SU(4) electrons at fillings 1/5, 4/5 and 5/2 of graphene's N = 1 Landau level, with Yukawa repulsion

Electrons with four degenerate flavours on the infinite plane are confined to graphene's N = 1 Landau level, with ν particles per flux quantum. Lengths are in magnetic lengths ℓ, and energies in e²/ℓ. The pair potential is v(r) = exp(−0.3r)/r, with transform v̂(k) = 2π/√(k² + 0.09). The level's form factor is F = 1 − (1/4)x, with x = k². We bound ε, the least interaction energy per particle less the uniform mean field, over all flavour states, in this projected model.

Bounds are rounded outwards: lower ones and their terms down, and upper ones (the trial states' energies) up. Gaps and percentages come from the printed numbers.

The guiding centres Rⱼ have a structure factor s = ⟨|Σⱼ exp(ik·Rⱼ)|²⟩/N ≥ 0, averaged over angles and without the mean density's peak. Write x = k² and [f] = ∫s f exp(−x/2) dx. A particle has on average aₘ = 2ν − 2(−1)ᵐ + [Lₘ] ≥ 0 partners of relative angular momentum m, with Laguerre's Lₘ(x). Swapping a pair's flavours gives −(−1)ᵐ, so the SU(4) generators' structure factor, also nonnegative, has moments [Lₘ]′ = 15/2 − (5/4)aₘ for even m and −15/2 + (3/4)aₘ for odd m. Pairs of holes can't be negative in number either, so aₘ ≥ 20 − 40/ν for odd m and 12 − 24/ν for even m. With U = (1 − (1/4)x)² v̂/(4π), ε = ε₀ + [U]/2, where ε₀ = −½∫U exp(−x/2) dx = −0.31383, rounded down. Since s ≥ 0, any W ≤ U has [W] ≤ [U], and any Y ≥ 0 has [Y] ≥ 0. A certificate is a W whose moment the constraints bound from below. Interval arithmetic proves each inequality for all x > 0.

ν = 1/5.
W = 0.276275L₀ + 0.13L₁ + 0.0569L₂ + 0.013L₃ = 0.476175 − 0.2828x + 0.0959x²/2 − 0.013x³/6 ≤ U
Y = 0.0001L₀ ≥ 0

x | 0.5 | 1 | 1.8 | 4 | 7.6 | 10 | 15
U | 0.4984 | 0.2694 | 0.1100 | 0 | 0.1460 | 0.3542 | 0.9734
W | 0.3465 | 0.2392 | 0.1099 | −0.0265 | 0.1454 | 0.2765 | −0.2896
Y | 0.0001 | 0.0001 | 0.0001 | 0.0001 | 0.0001 | 0.0001 | 0.0001

So [W] − [Y]′ = 0.3796 − 0.95235ν + 0.2764a₀ + 0.13a₁ + 0.0569a₂ + 0.013a₃, and ε ≥ −0.31383 + 0.09456 = −0.21927.

ν = 4/5. No short certificate was found that gains much.

ν = 5/2. No short certificate was found that gains much.

Upper bounds come from Hartree–Fock states with full flavours and one partly filled. Uniform occupation f of a flavour gives its particles fε₀.

State | ν = 1/5 | ν = 4/5 | ν = 5/2
uniform occupation | −0.0627 | −0.2510 | −0.2824
stripes | −0.1635 (period 4.8) | −0.2762 (period 4.8) | −0.2993 (period 4)
triangular Wigner crystal | −0.1954 | −0.2842 (of holes) | −0.3010
triangular crystal of 2-particle bubbles | −0.1065 | −0.2619 (of holes) | −0.2991
triangular crystal of 3-particle bubbles | – | – | −0.2957

Optimized lower bounds follow, first from the pair constraints up to a given m, and last with one group of them left out.

Constraints | ν = 1/5 | ν = 4/5 | ν = 5/2 | Time
s ≥ 0 alone | −0.3139 | −0.3139 | −0.3139 | –
m ≤ 1 | −0.2789 | −0.3139 | −0.3139 | 0.03 s
m ≤ 3 | −0.2188 | −0.3139 | −0.3139 | 0.04 s
m ≤ 5 | −0.2104 | −0.3139 | −0.3139 | 0.06 s
m ≤ 7 | −0.2092 | −0.3139 | −0.3139 | 0.08 s
m ≤ 11 | −0.2091 | −0.3139 | −0.3139 | 0.1 s
m ≤ 15 | −0.2090 | −0.3139 | −0.3139 | 0.2 s
m ≤ 19 | −0.2089 | −0.3139 | −0.3139 | 0.2 s
m ≤ 19 without aₘ ≥ 0 | −0.3139 | −0.3139 | −0.3139 | –
m ≤ 19 without the flavour channel | −0.2089 | −0.3139 | −0.3139 | –
m ≤ 19 without hole pairs | – | – | −0.3139 | –

With gaps relative to the best trial energy:
At ν = 1/5, −0.2089 ≤ ε ≤ −0.1954 (6.9%); at maximal polarization, the pair constraints of the one partly filled flavour give ε ≥ −0.2088.
At ν = 4/5, −0.3139 ≤ ε ≤ −0.2842 (10%); at maximal polarization, the pair constraints of the one partly filled flavour give ε ≥ −0.2876.
At ν = 5/2, −0.3139 ≤ ε ≤ −0.3010 (4.3%); at maximal polarization, the pair constraints of the one partly filled flavour give ε ≥ −0.3129.